How much frustration a ferromagnet on the trellis lattice with the diagonals of its squares survives, J = (−1, −1, −1, J₄)

Spins 1/2 sit on the infinite trellis lattice with the diagonals of its squares. Its 2D cell has two sites (A1, A2), and A1(1,0) is A1 shifted by (1,0) cells. Each cell's seven bonds form four symmetry classes:
class 1, J₁ = −1: A1–A1(1,0), A2–A2(1,0) (making chains)
class 2, J₂ = −1: A1–A2(0,−1), A1–A2(1,−1) (making chains)
class 3, J₃ = −1: A1–A2 (making dimers)
class 4, J₄ > 0: A1–A2(1,0), A1–A2(−1,0) (diagonals, making chains)
H = Σ J Sᵢ·Sⱼ counts each bond once, with ħ = 1. Bound J₄*, the largest J₄ at which the fully polarized state is a ground state.

Bounds are rounded outwards (lower ones down, upper ones up), and a tiny safety margin can shift even round values. Gaps and percentages come from the printed bounds.

Let p₁, p₂, p₃, p₄ average the singlet projector Π = 1/4 − S·S by class. A cell's energy exceeds the polarized state's by 2p₁ + 2p₂ + p₃ − 2J₄p₄. Three spins obey aΠ₁₂ + bΠ₂₃ ≥ Π₁₃/(1/a + 1/b) for a, b > 0, like conductances in series. The path A1–A2–A2(1,0) spans a class-4 bond. Sharing each ferromagnetic coupling among that path's symmetry copies gives 1 to its one class-1 bond and 1/2 to its one class-3 bond. So J₄* ≥ 1/(1 + 2) = 1/3.

To test magnons of long wavelength, tilt the spins by small angles proportional to u = 0, 1 on A1, A2, growing by 0 and 1 per cell along the axes. A bond's Π is then proportional to (Δu)², and by class Σ(Δu)² is 0, 0, 1 and 2 × 1² = 2. So J₄* ≤ 1/2 = 0.5.

Each of these optimized states lies below the polarized one for J₄ over its entry, by interval arithmetic.
state | J₄* ≤
two magnons over 3000 nearby relative positions, with Bloch phases (0°, 0°) per cell | 0.497
four unentangled spins, repeated by (1,0) (1,−2), with p₄ = 0.50 | 0.501
two 12-site clusters, repeated by (4,−2) (2,2), with p₄ = 0.54 | 0.443
one 16-site cluster joined by three 4-site gates, repeated by (4,0) (2,−2), with p₄ = 0.55 | 0.442
A search for compact bound states of three or four magnons found none that beats one magnon.

Spread the coefficients of 2p₁ + 2p₂ + p₃ − 2J₄p₄ over a cluster to make an operator W, perhaps with added terms whose weights cancel over equivalent places. If W ≥ 0, then summing its symmetry copies shows that no state lies below the polarized one, so J₄* ≥ J₄. Here are six of 50 clusters tried with tuned weights, each the best trade-off of bound and simplicity in its size range, except III, picked as a weaker contrast:
I, a triangle with three of its ten neighbours: A1, A2, A2(1,0), A1(1,0), A1(0,1), A2(−1,0)
II, A1 with its seven neighbours: A1, A2, A1(1,0), A1(−1,0), A2(1,0), A2(−1,0), A2(0,−1), A2(1,−1)
III, a tetrahedron with two of its ten neighbours and two further sites: A1, A2, A1(1,0), A2(1,0), A1(0,1), A2(1,−1), A2(0,1), A1(1,−1)
IV, A1 with four of its seven neighbours and six further sites: A1, A2(0,−1), A2(1,−1), A1(1,0), A1(−1,0), A1(0,−1), A1(1,−1), A2(−1,−1), A2(2,−1), A1(−1,−1), A1(2,−1)
V, a triangle with eight of its eleven neighbours and two further sites: A1, A1(−1,0), A2(0,−1), A2, A2(−1,0), A2(1,−1), A2(−1,−1), A1(1,0), A1(−2,0), A2(1,0), A2(−2,0), A1(2,0), A1(−3,0)
VI, a triangle with nine of its eleven neighbours and two further sites: A1, A1(−1,0), A2(0,−1), A1(0,−1), A2(1,−1), A2(−1,−1), A2, A2(−1,0), A1(1,0), A1(−2,0), A2(1,0), A2(−2,0), A1(2,0), A1(−3,0)
The table has the best J₄ at which a search by Newton's method certified each, to 0.001, with the number of free weights in brackets.
cluster | sites | equal weights | tuned weights | added pair terms | added four-site terms | gap relative to 0.442 | seconds
I | 6 | 0.382 | 0.399 (6) | 0.399 (7) | 0.403 (14) | 8.8% | 0.3
II | 8 | 0.393 | 0.420 (5) | 0.420 (7) | 0.421 (21) | 4.8% | 0.8
III | 8 | 0.220 | 0.382 (1) | 0.388 (2) | none free | 12% | 1
IV | 11 | 0.392 | 0.424 (9) | 0.426 (17) | not run | 3.6% | 4
V | 13 | 0.387 | 0.426 (11) | 0.428 (25) | not run | 3.2% | 20
VI | 14 | 0.397 | 0.426 (13) | 0.428 (30) | not run | 3.2% | 49

At J₄ = 0.42, number the sites of IV from 1 to 11 and share out these weights evenly:
Π, class 1, total 2: −0.4 over 1–4, 1–5; 0.2 over 2–3; 0.1 over 2–8, 3–9; 0.9 over 6–7; 1.2 over 6–10, 7–11
Π, class 2, total 2: 1 over 1–2, 1–3; 0.9 over 2–5, 3–4; 0.1 over 4–9, 5–8
Π, class 3, total 1: 0.8 over 2–6, 3–7; 0.2 over 8–10, 9–11
Π, class 4, total −0.84: −0.4 over 2–7, 3–6; −0.24 over 2–10, 3–11; −0.2 over 6–8, 7–9
Interval Cholesky factorization proves W ≥ 0.0037 outside the polarized multiplet, where it vanishes, so J₄* ≥ 0.42. The table's 0.424 comes from a separate certificate at that J₄, with the weights tuned to seven decimals.

The best lower bound is the table's entry for V with added pair terms, whose certificate isn't printed. So 0.428 ≤ J₄* ≤ 0.442. Cluster V closes 87% of the distance from 1/3 to 0.442. The softest single magnon found would put the threshold at 0.500, which the state of one 16-site cluster joined by three 4-site gates proves too high by at least 0.058.